Is NNO linear or bent?

Let ρ be the departure of the N–N–O angle of NNO from 180°, in radians, and model the bend as motion in a whole plane with radius ρ. In cm⁻¹,

H = −5.29∇² + V, V = 17130ρ² + 2010ρ⁴.

V was fitted to CCSD(T)/def2-TZVPP energies along a relaxed scan to ρ = 0.8 (rms error 2 cm⁻¹), and K = 5.29 comes from the mass-weighted length of that path's inner part; the rounded numbers define H. Its levels E(n, ℓ) have n radial nodes and angular momentum ℓ. Bound γ = 1 − 4[E(0,1) − E(0,0)]/[E(1,0) − E(0,0)], which is −1 for a harmonic linear molecule and +1 for a rigidly bent one. All claims are about this model, not about experiment.

Bounds, including derived ones, are rounded outwards (lower ones down, upper ones up). Slacks come from the printed numbers.

V is lowest at 180°, with harmonic quantum 2√(5.29·17130) = 602.1. Put t = ρ². The uncertainty relation in sector ℓ is ⟨−∇²⟩⟨t⟩ ≥ (ℓ + 1)², so a line under V(t) gives a bound. V exceeds its tangent at t = b by 2010(t − b)². For ℓ = 0, b = 0.02 gives −0.804 + 2√(5.29·17210.4), so E(0,0) ≥ 602.66. For ℓ = 1, b = 0.04 gives −3.22 + 4√(5.29·17290.8), so E(0,1) ≥ 1206.5. For ℓ = 2, b = 0.05 gives −5.03 + 6√(5.29·17331), so E(0,2) ≥ 1811.7.

From above, the radial function ρ^p exp(−kt) has ⟨tʲ⟩ = (p + 1)…(p + j)/(2k)ʲ and kinetic energy 2Kk(1 + ℓ²/p), or 2Kk at ℓ = 0. For ℓ = 0, p = 0 and k = 28.6 give kinetic energy 302.58800 and ⟨V⟩ = 299.47552 + 1.22867, so E(0,0) ≤ 603.2922. For ℓ = 1, p = 1 and k = 28.6 give kinetic energy 605.17600 and ⟨V⟩ = 598.95105 + 3.68600, so E(0,1) ≤ 1207.8131. For ℓ = 2, p = 2 and k = 28.7 give kinetic energy 910.93800 and ⟨V⟩ = 895.29617 + 7.32072, so E(0,2) ≤ 1813.5549.

Barta's bound, the least local energy Hψ/ψ of a nodeless radial function, can follow the shape of V. The function exp(−29.6841t)(1 + 1.45t)^0.81 has local energy

(603.263 + 1752.74t + 1076.38t² + 2643.62t³ + 4226.02t⁴)/(1 + 1.45t)²,

which dips to 603.2631 at t = 0 and 603.2624 at t = 0.034. The table gives its minimum, checked by Sturm's theorem, and each bound's slack, which is its distance to the opposite bound in the last row of the final table, relative to the zero-point energy 603.3.

ℓ | Barta's function | bound | slack | slack of the tangent | slack from above
0 | exp(−29.6841t)(1 + 1.45t)^0.81 | 603.262 | 0.0048% | 0.10% | 0.00016%
1 | ρ exp(−31.4341t)(1 + 0.579t)^5 | 1207.773 | 0.0062% | 0.22% | 0.00041%
2 | ρ² exp(−32.264t)(1 + 0.462t)^8 | 1813.494 | 0.0094% | 0.31% | 0.00066%

E(1,0) has a node, so Barta's bound does not reach it. Write V = −11.00676 + 17427.48ρ² + 2010(ρ² − 0.074)², and replace the square of R = ρ² − 0.074 by RPR ≤ R², where P projects on N states of the oscillator in front, as Bazley and Fox do. That lowers every level and leaves a finite matrix. With Ritz values from above, in N + 1 states:

N | E(0,0) | E(0,1) | E(0,2) | E(1,0) | γ | time
1 | [602.68, 603.30] | [1206.5, 1207.9] | [1811.7, 1813.6] | [1811.3, 1814.8] | [−1.005, −0.990] | 10 ms
2 | [603.29120, 603.29122] | [1207.8106, 1207.8107] | [1813.5509, 1813.5510] | [1812.3, 1814.8] | [−1.0001, −0.9959] | 10 ms
3 | [603.29121, 603.29122] | [1207.8106, 1207.8107] | [1813.5509, 1813.5510] | [1814.7754, 1814.7755] | [−0.995964, −0.995962] | 10 ms

So in this model NNO is close to the linear limit. E(1,0) − E(0,2), which is zero for an oscillator, lies in [1.2244, 1.2246]; first order in 2010ρ⁴ gives 2·2010·5.29/17130 = 1.24.

Gaps and ratios use the printed bounds unless stated. Intermediate decimals and uncertified values are each rounded from full precision. The verdict uses the row N = 3.